A one-dimensional cluster A₃B with contact forces

The real line holds three bosons A of mass 2 and one particle B of mass 9. H = Σpᵢ²/2mᵢ + Σgᵢⱼδ(xᵢ − xⱼ) over six pairs (ħ = 1), where g(AA) = −1 and g(AB) = −1. Is A₃B stable, and where is the bottom E of its spectrum?

Decimal bounds, including those on the margin of stability, are rounded outwards (lower ones down, upper ones up). Percentages come from the printed bounds.

A pair of reduced mass μ has the cusp exp(−κ|x|), with κ = −μg: κ(AA) = 1 × 1 = 1 and κ(AB) = 1 × 18/11 = 18/11. So A₂ is bound at −½ × 1 × 1 = −1/2 and AB is bound at −½ × 18/11 × 1 = −9/11.

Hall–Post: the internal kinetic energy is the sum of the pairs' relative ones with weights (mᵢ + mⱼ)/15, and each weight divides that pair's energy. That gives E ≥ −3 × (1/2)/(4/15) − 3 × (9/11)/(11/15) = −8685/968 ≥ −8.9722.

Barta: E is at least the least Hψ/ψ of any positive ψ. The product ψ of the six cusps cancels every δ, and decays in each gap at the rate a = Σκ of the pairs spanning it. With vᵢ = −∂ᵢ ln ψ/mᵢ, the two orderings up to reflection have
ordering | a | v | Hψ/ψ = −Σ½mv² | probability
AAAB | 40/11, 58/11, 54/11 | −20/11, −9/11, 2/11, 6/11 | −400/121 − 81/121 − 4/121 − 162/121 = −647/121 | 20/47
AABA | 40/11, 58/11, 40/11 | −20/11, −9/11, 2/11, 20/11 | −400/121 − 81/121 − 18/121 − 400/121 = −899/121 | 27/47
The least value, in AABA, proves E ≥ −899/121 ≥ −7.4298. The probabilities go as 1/Πa, and averaging gives E ≤ −3383/517 ≤ −6.5435.

The v need not be a gradient. Squaring ∂ᵢ + mᵢvᵢ proves E ≥ −max Σ½mv² whenever the separation speeds of two neighbours, before and after their exchange, add up to at least −2g: 2 for AA and 2 for AB. The optimum rounds to this, with v reversed and negated in mirror images.
ordering | v | Σ½mv²
AAAB | −1.96, −0.96, 0.04, 0.64 | 6.608
AABA | −1.79, −0.79, 0.21, 1.61 | 6.61875
In AABA, for instance, AA has 2 × 1 = 2, AB has 1 + 1 = 2 with ABAA and BA has 1.4 + 0.6 = 2 with AAAB. Hence E ≥ −6.61875.

For an upper bound, let the rate in a gap depend freely on the two groups that it separates: a = 3.6 for A–A₂B, 5.3 for B–A₃ and 5.3 for A₂–AB.
ordering | probability | v | Σ½mv² | contacts Σga
AAAB | 0.4045 | −1.8, −0.85, 0, 53/90 | 5.523 | −3.6 − 5.3 − 5.3 = −14.2
AABA | 0.5955 | −1.8, −0.85, 17/90, 1.8 | 7.363 | −3.6 − 5.3 − 3.6 = −12.5
The unrounded entries give E ≤ −6.5688, and sums of 3, 8 and 24 such functions, with identical particles told apart and then symmetrized, give −6.5843, −6.5906 and −6.5919 (1.2 s).

Against E ≤ −6.5919, relative gaps are 36% for Hall–Post, 13% for Barta and 0.35% for the unrounded v, whose bound is −6.6149 (10 ms). Uncertified, the optimum's multipliers (and the trial state) give probability 0.641 (0.620) to AABA and 0.359 (0.380) to AAAB, while ⟨δ⟩ is 1.93 (1.91) for AA and 2.48 (2.48) for AB.

The same bound on the fragments gives thresholds of at least −2.8572 for A + A₂B, −2 for B + A₃ and −29/22 for A₂ + AB. So A₃B is stable, by at least 3.7347, or about 57% of |E|.